Three spin-½ fermions on a ring with a sideways force

Three spin-½ fermions (ħ = m = 1) move in the continuum on a ring of circumference 10, with −5 ≤ x ≤ 5, in the potential v(x) = −0.5 cos(πx/5). They have the softened dipolar repulsion w(r) = 1/(r² + 1)^(3/2) along the chord r = (10/π)|sin(πΔx/10)|. E is the lowest doublet without flux. What does a flux Φ of half a quantum do?

Bounds, including those on w and one-particle levels, are rounded outwards (lower ones down, upper ones up). Gaps come from the printed numbers.

The lowest one-particle levels are:
Φ | orbital | free wavenumber | energy to first order in v | certified at least
0 | 1 | 0 | 0 + 0 | −0.292
0 | 2, 3 | ±(1/5)π | 0.197 + 0 ± 0 | 0.101, 0.369
0 | 4, 5 | ±(2/5)π | 0.790 + 0 ± 0 | 0.822, 0.845
½ | 1, 2 | ±(1/10)π | 0.049 + 0 ± 0.250 | −0.291, 0.089
½ | 3, 4 | ±(3/10)π | 0.444 + 0 ± 0 | 0.455, 0.572
Dropping w gives E ≥ −2 × 0.292 + 0.101 = −0.483, and w ≥ w(10/π) ≥ 0.026 for each of three pairs raises that to −0.405.

A preliminary trial state gives E ≤ 0.19. Bazley's inequality w ≥ P[P(w + c)⁻¹P]⁻¹P − c holds for any projection P and shift c > 0. If P keeps the orbital products with energy under the cutoff 0.19 + 3c, all others stay at or above 0.19, and a finite matrix gives the bound. Projected singly, the pairs in the orbitals (1,1,2), even or odd under exchange, would trade means for harmonic means:
pair | number | ⟨w⟩ | 1/⟨1/(w + 0.1)⟩ − 0.1
(1,1) even | 1 | 0.420 | 0.231
(1,2) odd | 1.5 | 0.260 − 0.144 ≈ 0.116 | 0.079
(1,2) even | 0.5 | 0.260 + 0.144 ≈ 0.404 | 0.218
First order is about −0.483 + 0.420 + 1.5 × 0.116 + 0.5 × 0.404 ≈ 0.313. The cutoff 0.49 keeps eight doublets and gives 0.049. The best trial state's main configurations in the first eight orbitals have these uncertified weights.
orbitals | energy | in that matrix's lowest state | in the best trial state
(1,1,2) | −2 × 0.292 + 0.101 = −0.483 | 0.9385 | 0.8477
(1,2,3) | −0.292 + 0.101 + 0.369 = 0.178 | 0.0403 | 0.0916
(1,1,4) | −2 × 0.292 + 0.822 = 0.238 | 0.0212 | 0.0377
(1,2,5) | −0.292 + 0.101 + 0.845 = 0.654 | left out | 0.0069
(2,2,4) | 2 × 0.101 + 0.822 = 1.024 | left out | 0.0032
(2,3,3) | 0.101 + 2 × 0.369 = 0.839 | left out | 0.0030
(1,3,4) | −0.292 + 0.369 + 0.822 = 0.899 | left out | 0.0023
all others | – | under 0.0005 | 0.0076

Rayleigh–Ritz gives upper bounds, and gaps are relative to w's effect, 0.666.
c | cutoff | states | lower | upper | gap | time
0.1 | 0.49 | 8 | 0.04 | 0.23 | 29% | 60 ms
0.3 | 1.09 | 20 | 0.133 | 0.202 | 10% | 60 ms
0.7 | 2.29 | 54 | 0.168 | 0.190 | 3.3% | 70 ms
1.5 | 4.69 | 162 | 0.1808 | 0.1844 | 0.54% | 0.14 s
3 | 9.19 | 444 | 0.18308 | 0.18353 | 0.068% | 0.31 s
7 | 21.19 | 1554 | 0.183391 | 0.183405 | 0.0021% | 2.8 s
So 0.183391 ≤ E ≤ 0.183405. The trial state has ⟨Σw⟩ ≈ 0.539 and largest natural occupations 1.940, 0.998, 0.047, 0.011.

The same method encloses the other states.
state | bound without w | main orbitals and weight | lower | upper | minus E
lowest quartet at Φ = 0 | 0.178 | (1,2,3), 97% | 0.4479865 | 0.4479885 | [0.2645815, 0.2645975]
lowest doublet at Φ = ½ | −0.493 | (1,1,2), 82% | 0.148921 | 0.148934 | [−0.034484, −0.034457]
lowest quartet at Φ = ½ | 0.253 | (1,2,3), 97% | 0.5457800 | 0.5457821 | [0.3623750, 0.3623911]
The flux lowers the ground state by between 0.034457 and 0.034484. The ground state is a doublet at both fluxes.

Other repulsions give:
w | ground state at Φ = 0 | at Φ = ½ | shift
0.1/(r² + 1)^(3/2) | doublet [−0.40308, −0.40305] | doublet [−0.41532, −0.41529] | [−0.01227, −0.01221]
0.25/(r² + 1)^(3/2) | doublet [−0.29085, −0.29077] | doublet [−0.30599, −0.30591] | [−0.01522, −0.01506]
0.5/(r² + 1)^(3/2) | doublet [−0.11695, −0.11672] | doublet [−0.13779, −0.13758] | [−0.02107, −0.02063]
1.5/(r² + 1)^(3/2) | doublet [0.42401, 0.42448] | doublet [0.37672, 0.37714] | [−0.04776, −0.04687]